Moment bounds for a ligand-bridged pair of spin-3/2 ions, with a hole

The cluster has seven orbitals and seven electrons, with model parameters in eV:
- ions A and B: orbitals d₁, d₂ and d₃ at ε = −2; U = 3, J = 0.5
- ligand L: orbital p at ε = 0; no interaction
Each atom has Σ εᵢnᵢ + U Σ nᵢ↑nᵢ↓, plus Kanamori's (U − 5J/2)nᵢnⱼ − 2J Sᵢ·Sⱼ + J(c†ᵢ↑c†ᵢ↓cⱼ↓cⱼ↑ + h.c.) for each pair of its orbitals. The hopping −t Σσ (c†ᵢσ cⱼσ + h.c.) has t = 1 for A(d₁)–L(p) and B(d₁)–L(p).

E(S) is this finite model's lowest energy with total spin S, measured from −4 eV, the rounded minimum without hopping. Do high-degree operators on single atoms or bilinears between atoms give the better lower bound?

Bounds are rounded outwards (lower ones down, upper ones up, after a tiny safety margin that can shift even round values). Gaps and percentages come from the printed numbers, and those marked ≤ are rounded up.

Writing n(s) for n electrons with spin s, the interacting atoms have these lowest energies at and near their fillings:
- A and B: 1(1/2) at −2; 2(0) at −1.5; 2(1) at −2.5; 3(1/2) at 0; 3(3/2) at −1.5; 4(0) at 4.5; 4(1) at 3.5

Without hopping, a lowest state has 2(1) on A, 2(0) on L and 3(3/2) on B, at −2.5 − 1.5. With it, numerical eigenvectors give E(1/2) ≤ −1.28572, E(3/2) ≤ −1.39929, E(5/2) ≤ −1.50331 and E(7/2) ≤ 1.0001. For certified lower bounds we minimize ⟨H⟩ over symmetric moments that make ⟨X†Y⟩ positive semidefinite for X and Y in one list for the whole cluster, in a state annihilated by Σnᵢ − 7, by the total Sᶻ − S and S⁺, and by operators that lead to an impossible sector. The list always has 1, c, c† and the bilinears within each atom.

One route adds the bilinears between atoms, which gives the D, Q and G conditions. The other makes each interacting atom's density matrix positive, and adds the spin-½ parts of its cubic operators c†cc and quintic ones c†c†ccc, with adjoints, in which just one orbital, a hopping one, appears an odd number of times. For example, with A's orbitals numbered in order, the commutator of c₁↑ with that atom's energy is −2c₁↑ + 3n₁↓c₁↑ + 1.5n₂↑c₁↑ + 2n₂↓c₁↑ − 0.5S⁻₂c₁↓ + 0.5c†₁↓c₂↓c₂↑ + 1.5n₃↑c₁↑ + 2n₃↓c₁↑ − 0.5S⁻₃c₁↓ + 0.5c†₁↓c₃↓c₃↑. Spin dressing adds Sᶻc↑ + S⁻c↓, with an ion's spin and another atom's hopping electron.

constraints | moments for each S | seconds | E(1/2) ≥ | E(3/2) ≥ | E(5/2) ≥ | gap/|E(5/2)|
atomic density matrices | 90, 90, 90 | 0.5 | −2.001 | −2.001 | −1.766 | 17%
those + cubic | 126, 126, 126 | 0.9 | −1.646 | −1.632 | −1.5149 | 0.77%
those + cubic + quintic | 356, 356, 356 | 3.6 | −1.645 | −1.629 | −1.5146 | 0.75%
DQG | 96, 96, 96 | 0.7 | −1.3639 | −1.4260 | −1.50332 | ≤0.01%
DQG + atomic density matrices | 134, 134, 134 | 1.1 | −1.3386 | −1.4234 | −1.50332 | ≤0.01%
both routes | 384, 384, 384 | 5.0 | −1.3122 | −1.4118 | −1.50332 | ≤0.01%
both + spin dressing | 498, 498, 498 | 7.5 | −1.2980 | −1.4073 | −1.50332 | ≤0.01%

For the sextet, which hopping takes down to −1.50 eV, DQG ends within 0.01 meV, while the atomic route leaves 11.29 meV. The trial states put the quartet 104.02 meV above the sextet, and the table proves at least 96.01 meV. These are some uncertified optimal moments for S = 5/2, each rounded on its own, where a hop is Σσ (c†c + h.c.).

mean of | first row | with cubic | DQG | last row | trial state, symmetrized
electrons in A(d₁) | 0.782 | 0.718 | 0.713 | 0.713 | 0.713
electrons in A(d₂) | 1.000 | 1.000 | 1.000 | 1.000 | 1.000
electrons in L(p) | 1.435 | 1.564 | 1.575 | 1.575 | 1.575
spin squared on A | 3.208 | 3.123 | 3.116 | 3.116 | 3.116
hop A(d₁)–L(p) | 1.246 | 1.088 | 1.080 | 1.080 | 1.080
spin product of A and B | 1.486 | 1.651 | 1.704 | 1.704 | 1.704

Scaling every hopping changes the comparison as follows.

S | factor | E(S) ≤ | with cubic | gap | DQG | gap
1/2 | 0.25 | −0.1234 | −0.1816 | 47% | −0.442 | 258%
1/2 | 0.5 | −0.4244 | −0.600 | 41% | −0.639 | 51%
1/2 | 2 | −3.5166 | −4.064 | 16% | −3.5587 | 1.2%
1/2 | 4 | −8.7251 | −9.389 | 7.6% | −8.7469 | 0.25%
3/2 | 0.25 | −0.1407 | −0.1761 | 25% | −0.441 | 213%
3/2 | 0.5 | −0.4747 | −0.587 | 24% | −0.637 | 34%
3/2 | 2 | −3.7042 | −4.060 | 9.6% | −3.7222 | 0.49%
3/2 | 4 | −8.9536 | −9.388 | 4.9% | −8.9631 | 0.11%
5/2 | 0.25 | −0.15770 | −0.15817 | 0.30% | −0.15771 | ≤0.01%
5/2 | 0.5 | −0.52232 | −0.5256 | 0.63% | −0.52233 | ≤0.01%
5/2 | 2 | −3.87552 | −3.8967 | 0.55% | −3.87553 | ≤0.01%
5/2 | 4 | −9.16891 | −9.1855 | 0.18% | −9.16892 | ≤0.01%